Bounds along a uniform stretch of NeN¹⁵⁺

Two electrons move in the continuum around fixed nuclei: Ne and N are a distance R apart. In atomic units Ĥ = h₁ + h₂ + 1/r₁₂ + 70/R, with h = −∇²/2 − 10/r_Ne − 7/r_N, and the last term of Ĥ is the Coulomb energy among the centres. The point group is C∞v, of whose rotations about the z axis only multiples of 45° are used to sort the states. Enclose the lowest singlet and triplet at R = 0.25, 0.4 and 1, and the two-electron levels between those sizes.

Bounds are rounded outwards (lower ones down, upper ones up), with a²L rounded down and the tangents' coefficients up. Gaps come from the printed numbers.

Certified lower bounds on the lowest few levels of h are:

R | 1σ | 2σ | 3σ | 1π
0.25 | −80.714 | −47.325 | −26.106 | −30.748
0.4 | −68.296 | −46.622 | −22.927 | −27.157
1 | −57.061 | −34.623 | −21.640 | −19.435

The electrons' repulsion is positive, so filling those levels gives a lower bound, called bare. Bazley's bound restores part of the repulsion, by the Cauchy–Schwarz inequality 1/r₁₂ ≥ (Q r₁₂ Q)⁻¹ on a set Q of orbital pairs. Correlated Gaussians give the upper bound. If that lies below Bazley's bound ρ on the next level of the same symmetry (or a later one, if several are treated together), their residual, weighted by the inverse kinetic energy, gives a third lower bound (Temple and Lehmann). The lowest singlet has no node and so is totally symmetric, while for other spins the lower bounds are taken over every symmetry and Gaussians are tried in the likeliest. The leading configurations' weights are uncertified. These first tables omit the Coulomb energy among the centres, and give in brackets the gap to the upper bound as a share of the trial function's mean electron repulsion W.

R | lowest singlet found | W | bare | Bazley | ρ | best enclosure
0.25 | ¹Σ⁺ (1σ)² over 99% | 5.778 | −161.428 | −156.009 (8.6%) | −123.3 | [−155.5109449, −155.5108883] (0.00098%)
0.4 | ¹Σ⁺ (1σ)² over 99% | 5.556 | −136.592 | −131.392 (10%) | −111.6 | [−130.8231202, −130.8230376] (0.0015%)
1 | ¹Σ⁺ (1σ)² over 99% | 5.933 | −114.122 | −108.693 (13%) | −90.66 | [−107.9343912, −107.9343441] (0.00079%)

R | lowest triplet found | W | bare | Bazley | ρ | best enclosure
0.25 | ³Σ⁺ 1σ 2σ over 99% | 3.274 | −128.039 | −124.808 (2.4%) | −104.6 | [−124.731314, −124.730941] (0.011%)
0.4 | ³Σ⁺ 1σ 2σ over 99% | 2.512 | −114.918 | −112.421 (2.2%) | −89.16 | [−112.366444, −112.366277] (0.0066%)
1 | ³Σ⁺ 1σ 2σ over 99% | 1.025 | −91.684 | −90.658 (5.9%) | −76.75 | [−90.598034, −90.597679] (0.035%)

R | triplet − singlet with Bazley's bounds | with the best
0.25 | [30.7028883, 31.278059] | [30.7795743, 30.7800039]
0.4 | [18.4020376, 19.025723] | [18.4565936, 18.4568432]
1 | [17.2763441, 18.095321] | [17.3363101, 17.3367122]

Scaling lengths by R turns R²Ĥ into a kinetic energy plus R times a fixed potential, so for the total energy R²E is concave. At each size a, adding the centres' unrounded energy gives totals L ≤ E ≤ U. Chords of a²L bound R²E from below, and the trial function, of kinetic energy T, gives the tangent a²T + a(U − T)R from above. U is raised by 0.0001, which covers the rounding of T for R ≥ a/2.

a | singlet [L, U] | T | a²L | tangent | halfway to the next size
0.25 | [124.4890, 124.4893] | 94.2629 | 7.7805 | 5.8915 + 7.5566R | E(0.325) ∈ [70.2, 79.1]
0.4 | [44.1768, 44.1771] | 88.8356 | 7.0682 | 14.2137 − 17.8634R | E(0.7) ∈ [−32, 4]
1 | [−37.9344, −37.9342] | 93.8178 | −37.9344 | 93.8178 − 131.7520R | —

a | triplet [L, U] | T | a²L | tangent | halfway to the next size
0.25 | [155.2686, 155.2692] | 100.1907 | 9.7042 | 6.2620 + 13.7697R | E(0.325) ∈ [93.3, 101.2]
0.4 | [62.6335, 62.6339] | 84.6411 | 10.0213 | 13.5426 − 8.8028R | E(0.7) ∈ [−11, 16]
1 | [−20.5981, −20.5975] | 74.2099 | −20.5981 | 74.2099 − 94.8074R | —